Local-energy lower bounds in the M = 0⁻ sector of charges −1, −1, +2 with masses 3, 1, 2 in a plane

Particles 1, 2 and 3 have charges −1, −1, +2 and masses 3, 1, 2, and move in a continuous plane, with 1/r potentials. With ħ = 1,
H = p₁²/6 + p₂²/2 + p₃²/4 − 2/r₁ − 2/r₂ + 1/r₁₂,
where r₁ and r₂ are measured from particle 3 and p₃ = −p₁ − p₂.
The M = 0⁻ sector has angular momentum 0 and odd parity under reflection. It has no s orbitals, so its continuum starts at E∞ = −16/15, the 2p energy of the pair (1, 3), whose reduced mass is 1.2. Bound the bottom E₁ of its spectrum from below without knowing any higher level, with gaps relative to the binding energy B = E∞ − E₁.

Bounds and the final range are rounded outwards (lower ends down, upper ends up). Gaps come from the printed numbers.

Barta's inequality. Every function of the sector is A times a function of r₁, r₂, r₁₂, with A = x₁y₂ − y₁x₂. Take φ = N exp(−S) with N = A, which needn't be normalizable. Writing ψ = φf gives ⟨H⟩ = ∫ |φ|² Σᵢ|∇ᵢf|²/(2mᵢ) + ⟨Hφ/φ⟩, so E₁ is at least the infimum of the local energy Hφ/φ = V + Σᵢ(ΔᵢS − |∇ᵢS|² + 2∇ᵢS·∇ᵢN/N)/(2mᵢ), as the kinetic energy annihilates N. The poles of the potential V cancel if S's slope in each distance is exactly that pair's reduced mass times its attraction, divided by ½ (in a plane) plus the order of N's zero where that pair meets, here 1.2 × 2/1.5, (2/3) × 2/1.5 and −0.75 × 1/1.5. That gives S₀ = 1.6r₁ + (8/9)r₂ − 0.5r₁₂ and, with θᵢ the angle at particle i,
Hφ/φ = −493/270 + (4/15) cos θ₁ + (4/9) cos θ₂ − (32/45) cos θ₃.
This is least on a straight line, since a stationary triangle would need all three cosines' coefficients to share a strict sign. With particle 1, 2 or 3 in the middle it is −637/270, −733/270 or −109/270, so E₁ ≥ −733/270. Dropping the repulsion and p₃² gives −32/9, which is worse. From above, 140 Hylleraas terms give E₁ ≤ −1.26487, which sets the scale B ≈ 0.1982.

Cubic corrections. Take S = S₀ + P/(ℓ² + r₁² + r₂²) with ℓ = 3, where the cubic P leaves those slopes unchanged wherever two particles meet. Hφ/φ is concave in P, so the best P solves a convex problem. Its terms were dropped one at a time, always the one least missed on a sample of triangles. The table admits them in the reverse order, and gives the best bound so far:
term added | E₁ ≥ | gap/B
r₁₂² | −733/270 | 7.3
r₁(r₂² − r₁₂²) | −2.37 | 5.6
r₂³ | −2.046 | 3.9
r₁³ | −1.903 | 3.2
r₂(r₁² − r₁₂²) | −1.869 | 3.0
r₁₂³ | −1.822 | 2.8
[r₁r₂(r₁ + r₂ − r₁₂) + r₁₂(r₁² + r₂²)/2] | −1.624 | 1.8
r₂² | −1.595 | 1.7
r₁² | −1.56 | 1.5
r₁₂(r₁² − r₂²) | −1.554 | 1.5
With all the terms, ℓ = 0.5 gives −1.721, ℓ = 1 gives −1.649, ℓ = 6 gives −1.651 and ℓ = 20 gives −2.229.

Certificates. Clearing denominators turns Hφ/φ − E into a polynomial of degree 11, and its Bernstein coefficients are checked to be nonnegative on boxes of size and shape that cover all triangles, however large. With P's coefficients rounded, which can cost a little,
P = 1.5r₁₂² − 0.24r₂³ − 0.32r₁(r₂² − r₁₂²) proves E₁ ≥ −2.078;
P = 1.8r₁₂² − 0.29r₁³ − 0.29r₂³ − 0.12r₁(r₂² − r₁₂²) − 0.17r₂(r₁² − r₁₂²) proves E₁ ≥ −1.886;
P = 1.26r₁² + 0.67r₂² + 1.66r₁₂² − 1.02r₁³ − 0.686r₂³ − 0.445r₁₂³ − 0.588r₁(r₂² − r₁₂²) − 0.675r₂(r₁² − r₁₂²) + 0.697[r₁r₂(r₁ + r₂ − r₁₂) + r₁₂(r₁² + r₂²)/2] proves E₁ ≥ −1.561. On a few triangles, the local energy of S₀ compares as follows with that for the last P, whose three parts use the unrounded slopes:
r₁, r₂, r₁₂ | Hφ/φ for S₀ | S's three slopes | V | terms linear in S | quadratic term | Hφ/φ
1, 2, 2 | −1.55 | 1.57, 0.625, 0.171 | −2.50 | 2.63 | −1.58 | −1.45
1, 2, 3 | −0.40 | 1.63, 0.714, 0.209 | −2.667 | 2.715 | −1.199 | −1.151
1, 5, 4 | −2.36 | 1.59, 0.123, 0.334 | −2.15 | 2.15 | −1.10 | −1.10
1, 5, 6 | −0.40 | 1.68, 0.212, 0.214 | −2.233 | 2.176 | −1.221 | −1.278
2, 1, 1 | −2.71 | 1.18, 0.867, −0.0689 | −2.00 | 2.54 | −1.69 | −1.15
2, 3, 4 | −1.08 | 1.32, 0.448, 0.313 | −1.42 | 0.99 | −1.09 | −1.52
3, 4, 5 | −1.31 | 1.12, 0.373, 0.330 | −0.97 | 0.56 | −0.87 | −1.28
5, 2, 4 | −2.18 | 0.522, 0.924, 0.273 | −1.150 | 1.255 | −0.925 | −0.820

What holds the cubic bound down at ℓ = 3. The dual optimum (uncertified) is a distribution over the triangles where Hφ/φ is least. Each row merges nearby triangles and shows the heaviest:
weight | r₁, r₂, r₁₂
57% | 1.56, 2.51, 3.31
13% | 0.12, 2.00, 1.88 (flat)
12% | 0.890, 0.890, ≈ 0 (flat)
11% | infinitely large, as 1.00 : 1.00 : ≈ 0 (flat)
3% | infinitely large, as 1.00 : ≈ 0 : 1.00 (flat)
3% | 1.64, ≈ 0, 1.64 (flat)
1% | all others

Higher degrees. Take S = S₀ + P/(ℓ² + r₁² + r₂²)ⁿ, with P of degree 2n + 1 and ℓ from a coarse scan:
n | coefficients | ℓ | E₁ ≥ | gap/B | seconds
1 | 10 | 3 | −1.554 | 1.5 | 0.6
2 | 40 | 2 | −1.2934 | 0.14 | 5
3 | 98 | 2 | −1.26884 | 0.020 | 40
So −1.26884 ≤ E₁ ≤ −1.26487. The binding energy lies between 0.19820 and 0.20218.